Temple's bound for He₂H₃⁶⁺ as a piece of the body-centred cubic lattice

Nuclei 1–5, of charges 1, 1, 1, 2, 2, are fixed at (0,2,0), (1,1,1), (2,0,0), (2,2,0) and (2,2,2), in units of 2/√3. An electron in ℝ³, at distances r₁, …, r₅ from them, has H = −½Δ − 1/r₁ − 1/r₂ − 1/r₃ − 2/r₄ − 2/r₅ in atomic units. We enclose its ground energy E from a trial function's mean ⟨H⟩ and variance σ².

Bounds are rounded outwards (lower ones down, upper ones up), and gaps come from the printed numbers. Each basis's ⟨H⟩ and Eckart's numerator are rounded up, and ρ and Eckart's denominator down.

The point group Cs makes the sites within {1,3} equivalent. The distances, which the sums use unrounded, are
site | to 1 | to 2 | to 3 | to 4 | to 5 | others' charge/distance, summed | ⟨H⟩ in its 1s orbital
1 | 0 | 2 | 3.27 | 2.31 | 3.27 | 2.28 | −2.72
2 | 2 | 0 | 2 | 2 | 2 | 3.00 | −3.34
4 | 2.31 | 2 | 2.31 | 0 | 2.31 | 2.23 | −4.23
5 | 3.27 | 2 | 3.27 | 2.31 | 0 | 1.98 | −3.98

The ground state has no node, so the group leaves it unchanged, and all trial functions below are invariant too. If ρ is at most the next level of that symmetry, then ⟨(H−E)(H−ρ)⟩ ≥ 0, so E ≥ ⟨H⟩ − σ²/(ρ − ⟨H⟩) once ⟨H⟩ < ρ. Birman–Schwinger with N Sturmian shells on each of the 5 sites and a bounded tail certifies these floors under the first three such levels:
N | lowest | second | third | time
2 | −6.74 | −6.72 | −4.59 | 20 ms
4 | −4.77 | −4.61 | −3.45 | 30 ms
6 | −4.48 | −4.15 | −3.31 | 90 ms
8 | −4.41 | −4.04 | −3.27 | 0.4 s
11 | −4.380 | −3.986 | −3.253 | 5.2 s
So take ρ = −3.99.

As a first trial function u, add up
e^(−0.4r₂²) + e^(−3r₂²);
3e^(−0.4r₄²) + 10e^(−3r₄²);
e^(−0.4r₅²) + 4e^(−3r₅²).
With T = −½Δ and V = T − H, normalized u has ⟨T⟩ = 1.303, ⟨V⟩ = 5.478, ‖Tu‖² = 6.633, 2⟨Tu,Vu⟩ = 24.265 and ⟨V²⟩ = 39.025. So ⟨H⟩ is in [−4.176, −4.175] and σ² = ‖Hu‖² − ⟨H⟩² ≈ 6.633 − 24.265 + 39.025 − 17.434, from unrounded integrals, is at most 3.96, which gives E ≥ −4.176 − 3.96/0.185 ≥ −25.6.

Now give each site Gaussians with exponents 0.08×2.5ʲ, j = 0–31 for s, 1–10 for p, 1–6 for d and 2–4 for f, and keep their combinations of that symmetry; the interval integrals take 11 s. Temple uses the Ritz vector, and Lehmann's bound is Temple's maximized over the basis, which grows in j or in angular momentum, whichever gives the smaller σ². The split is the percentage of σ² within 0.06 of a site, from 0.06 to 0.6, and beyond 0.6 (uncertified).
basis | size | ⟨H⟩ | σ² ≤ | split | Temple | Lehmann | its gap/(−E)
s, j≤3 | 16 | −4.113 | 3.41 | 34/53/13 | −31.84 | −29.79 | 589%
s, j≤6 | 28 | −4.299 | 2.86 | 82/14/4 | −13.56 | −11.72 | 170%
s, j≤10 | 44 | −4.305 | 0.693 | 79/4/17 | −6.51 | −6.34 | 47%
s, j≤15 | 64 | −4.305 | 0.202 | 31/11/58 | −4.95 | −4.89 | 13%
sp, j≤15 | 154 | −4.356 | 0.0662 | 82/3/15 | −4.54 | −4.53 | 4.0%
sp, j≤20 | 174 | −4.3562 | 0.0176 | 33/10/57 | −4.405 | −4.398 | 0.96%
spd, j≤20 | 258 | −4.3579 | 0.00681 | 83/3/14 | −4.377 | −4.376 | 0.42%
spd, j≤25 | 278 | −4.35798 | 0.00178 | 36/13/51 | −4.3629 | −4.3619 | 0.090%
spdf, j≤25 | 335 | −4.35806 | 0.000758 | 77/7/16 | −4.3602 | −4.3599 | 0.042%
spdf, j≤31 | 359 | −4.358067 | 0.000239 | 27/22/51 | −4.35872 | −4.35849 | 0.0097%
In the last row Temple's bound is 0.000239/0.368 ≈ 0.00065 under ⟨H⟩, and beats the Sturmian floor −4.380.

Raising the top exponent from 20 to 763 divides σ² by 4.1 and lifts Temple's bound by 7.1, while the unrounded ⟨H⟩ moves by 0.006. A missing cusp costs variance in proportion to (charge × ψ)² at the site. The best ψ has |ψ| = 0.046 at {1,3}, |ψ| = 0.18 at {2}, |ψ| = 1.3 at {4} and |ψ| = 0.57 at {5}, which, counting every site, predicts shares of <1%, <1%, 83% and 16%; within 0.06 of the sites, the row spd, j≤20 has <1%, <1%, 83% and 16%.

Leaving out some of the 359 functions moves the two unrounded bounds as follows:
left out | ⟨H⟩ rises by | Lehmann falls by
j>10 | 2.6×10⁻⁵ | 1.2
exponents up to 0.2 | 1.6×10⁻⁵ | 0.00021
p | 0.0056 | 0.096
d | 0.0011 | 0.016
f | 8.2×10⁻⁵ | 0.0019
those on {1,3} | 0.00050 | 0.010
those on {2} | 0.0024 | 0.044
those on {4} | 0.18 | 0.22
those on {5} | 0.029 | 0.017

The second level's floor from N = 4, −4.61, is under E itself and can't serve as ρ. With ρ = −4.15 from N = 6, Temple's last gap would be 0.0011 in place of 0.00065. Lehmann's method with two levels under ρ = −3.26 gives E ≥ −4.35821. Its floor for the second level of this symmetry, with the second Ritz value, puts that level in [−3.94799, −3.94783], which is [0.41007, 0.41038] above E. By Eckart's inequality, at most (⟨H⟩ − E)/(ρ − E) ≤ 0.00015/0.368 ≤ 0.00041 of the last Ritz vector's squared norm lies outside the true state. Altogether −4.35821 ≤ E ≤ −4.358067.